Delsarte–Yudin bounds for 58 pure states on ℂP⁷ with the long-range repulsion −r^(3/2)

N = 58 pure states of a system with 8 levels act as classical particles. Unit vectors x and y have the distance r = √(1 − |⟨x,y⟩|²). The energy E sums −r^(3/2) over all 1653 pairs, and E₀ is its minimum.

Bounds are rounded outwards (lower ones down, upper ones up). Gaps come from the printed bounds.

With t = |⟨x,y⟩|², a pair has f(t) = −(1 − t)^(3/4). The zonal polynomials of ℂP⁷ are P₁ = (8t − 1)/7, P₂ = (45t² − 18t + 1)/28, P₃ = (220t³ − 165t² + 30t − 1)/84, P₄ = (1001t⁴ − 1144t³ + 396t² − 44t + 1)/210, … By the addition theorem, each structure factor S_k = 1 + (1/29) Σ_pairs P_k(t) is a sum of squares. For h = Σ c_k P_k,
E = 1682 c₀ − 29 h(1) + Σ_pairs (f − h) + 29 Σ_(k≥1) c_k S_k,
so E₀ ≥ 1682 c₀ − 29 h(1) if h ≤ f and c₁, c₂, … ≥ 0.

Where should h touch f? The uniform moments are ⟨t^j⟩ = 1/8, 1/36, … If S₁ to S_m vanished, a particle's 57 partners would have Σ t^j = 58⟨t^j⟩ − 1 = 25/4, 11/18, … up to j = m. Rule m, the Gauss or Radau quadrature for these sums, puts w partners at each root t of a polynomial. As f's derivatives are nonnegative, its Hermite interpolant there is an h ≤ f. Each has c_k ≥ 0, and proves E₀ ≥ 29 Σ w f. The last column is the rule's own 1 + Σ w P_(m+1)(t), which no real configuration can make negative. All entries are calculated from the unrounded t and w.
m | polynomial | t (w) | f(t) | lower bound | S_(m+1)
1 | 228t − 25 | 0.110 (57) | −0.9166 | −1515.109 | 0.12
At m = 2 the rule needs w = −6.9 at t = 0. Rule 1 has S₃ = 1.4, S₄ = 0.88, S₅ = 1.0, S₆ = 1.0, S₇ = 0.99, and nothing negative up to k = 12, so by duality those degrees add nothing.

The tangent at t = 0.1 is, to 6 decimals,
h = −0.924021 + 0.770018(t − 0.1)
= −1.001023 + 0.770018t
= −0.904771 + 0.673765 P₁.
Here f − h = (t − 0.1)² f⁽²⁾(ξ)/2 ≥ 0, h(1) = −0.23101 and E₀ ≥ −1515.13.

The best of 409 numerical descents has, numerically, 58 inequivalent sites, with t from 0.016 to 0.188. Its verified energy gives −1515.109 ≤ E₀ ≤ −1514.992. Random positions average −1493.03, so the correlation energy (the amount that the upper bound saves) is 21.96. Relative to the correlation energy, the gap is 0.53% at degree 1.

Of the remaining gap of 0.117, Σ (f − h) supplies 99.8% (all shares are uncertified, and from unrounded values). Here the trial's pairs are assigned to the relaxed optimum's nearest shell in t:
r | partners, relaxed | partners, trial | share of gap
0.944 | 57.0 | 57 | 99.8%
The S_k supply 0.2%. Forbidding P_k at degree 1 adds the last column to the relative gap. A 0 means zero within the solvers' tolerance.
k | c_k | relaxed S_k | trial S_k | share of gap | loss
1 | 0.676 | 0 | 1.0×10⁻⁵ | 0.2% | 628%

No slack term can exceed the gap, so a ground state has every r ≥ 0.34 (by interval bounds on the last f − h; the trial's least is 0.901) and S₁ ≤ 0.117/(29c₁) ≤ 0.0060.